Two bosons and an impurity in a one-dimensional trap

Two identical bosons A of mass 2 and an atom B of mass 3 move on a continuous line, each in a harmonic trap with ħ = ω = 1. Pairs repel by gδ(x − x′), with g(AA) = 0.5 and g(AB) = 3. E is the lowest level of odd parity of the internal motion, without the centre of mass's ½.

Bounds are rounded outwards (lower ones down, upper ones up). Gaps come from the printed numbers.

In mass-scaled coordinates this is a plane oscillator, where a pair of reduced mass μ makes a δ line of strength γ = g√μ: 0.5√1 = 0.50000 for AA and 3√(6/5) = 3.2863 for AB. Each ordering fills a wedge of angle φ, with cos²φ = 1 × (6/5)/2² = 3/10 (56.79°) for AAB and cos²φ = (6/5) × (6/5)/3² = 4/25 (66.42°) for ABA. Free levels are 2, 4, 4, 6, 6, 6, 8, 8, …, and hard cores on all three pairs give 1 + 180°/56.79° in AAB, so 2 ≤ E ≤ 4.170.

In the free state with (1, 0) quanta along and across AA, √π V = 0.50000 + 2 × 3.2863 × 3/10 ≈ 2.472, so first order estimates 2 + 2.472/√π = 3.395.

Weinstein weakens each line by letting it act on only n Hermite modes. With G their free resolvent, each negative eigenvalue of 1/γ + G(ε) is a level lifted above ε. Take ε = 2.69 and the mode x exp(−x²/2), which leaves 1.19 for the motion across. On one line G = Γ(−0.345)/2Γ(0.155) = −0.3317. Between lines whose directions differ by θ, √π G = Σⱼ C(2j, j) 4⁻ʲ cos²ʲ⁻¹θ (cos²θ − 2j sin²θ)/(2j + 2 − ε):
AA and AB, θ = 56.79°: √(3/10) × [−1/0.69 − (11/20)/1.31 − (9/32)/3.31 − (351/3200)/5.31 − 0.0391/7.31 + …], so the whole series gives G = −0.6125
AB and the other AB, θ = 180° − 66.42°: −√(4/25) × [−1/0.69 − (19/25)/1.31 − (24/125)/3.31 − (122/3125)/5.31 − 0.00735/7.31 + …], so G = 0.4730.
On AA and the normalized sum of the AB modes (whose coupling to AA gains √2), 1/γ + G = [[2.0000 − 0.3317, −0.8662], [−0.8662, 0.3043 − 0.3317 + 0.4730]], with eigenvalues −0.0033 and 2.12. Of one free level under 2.69, none can stay, so E ≥ 2.69. At 2.74, [[1.734, −0.831], [−0.831, 0.494]] lifts zero of one, too few.

Rayleigh–Ritz with polynomials in each wedge's polar coordinates gives upper bounds. Gaps are relative to the shift from 2, about 0.701.
n | trial functions | lower | upper | gap | time
1 | 4 | 2.69 | 2.83 | 20% | 0.11 s
2 | 12 | 2.7001 | 2.7024 | 0.33% | 0.13 s
4 | 40 | 2.70109 | 2.70130 | 0.030% | 0.14 s
8 | 84 | 2.701245 | 2.701280 | 0.0050% | 0.19 s
16 | 180 | 2.7012719 | 2.7012781 | 0.00088% | 0.33 s
32 | 288 | 2.7012768 | 2.7012781 | 0.00019% | 0.95 s
So 2.7012768 ≤ E ≤ 2.7012781. Eight modes give 2.397 without AA (whose trial ⟨V⟩ is 0.257) and 2.233 without AB (whose trial ⟨V⟩ is 0.149).

The same methods enclose the other low levels of this symmetry.
level | free | bounds (lower at n = 8) | all cores hard
second | 4 | [4.63549, 4.63560] | 3 + 180°/56.79° ≈ 6.170 in AAB
third | 4 | [5.370951, 5.370953] | 1 + 360°/66.42° ≈ 6.420 in ABA
fourth | 6 | [6.183918, 6.183919] | 1 + 360°/56.79° ≈ 7.339 in AAB
fifth | 6 | [6.58953, 6.58975] | 5 + 180°/56.79° ≈ 8.170 in AAB
sixth | 6 | [7.304059, 7.304067] | 3 + 360°/66.42° ≈ 8.420 in ABA

Scaling all couplings:
g(AA), g(AB) | lower at n = 16 | upper
0.05, 0.3 | 2.1251376 | 2.1251377
0.25, 1.5 | 2.4537156 | 2.4537177
1, 6 | 3.014507 | 3.014520
5, 30 | 3.770814 | 3.770827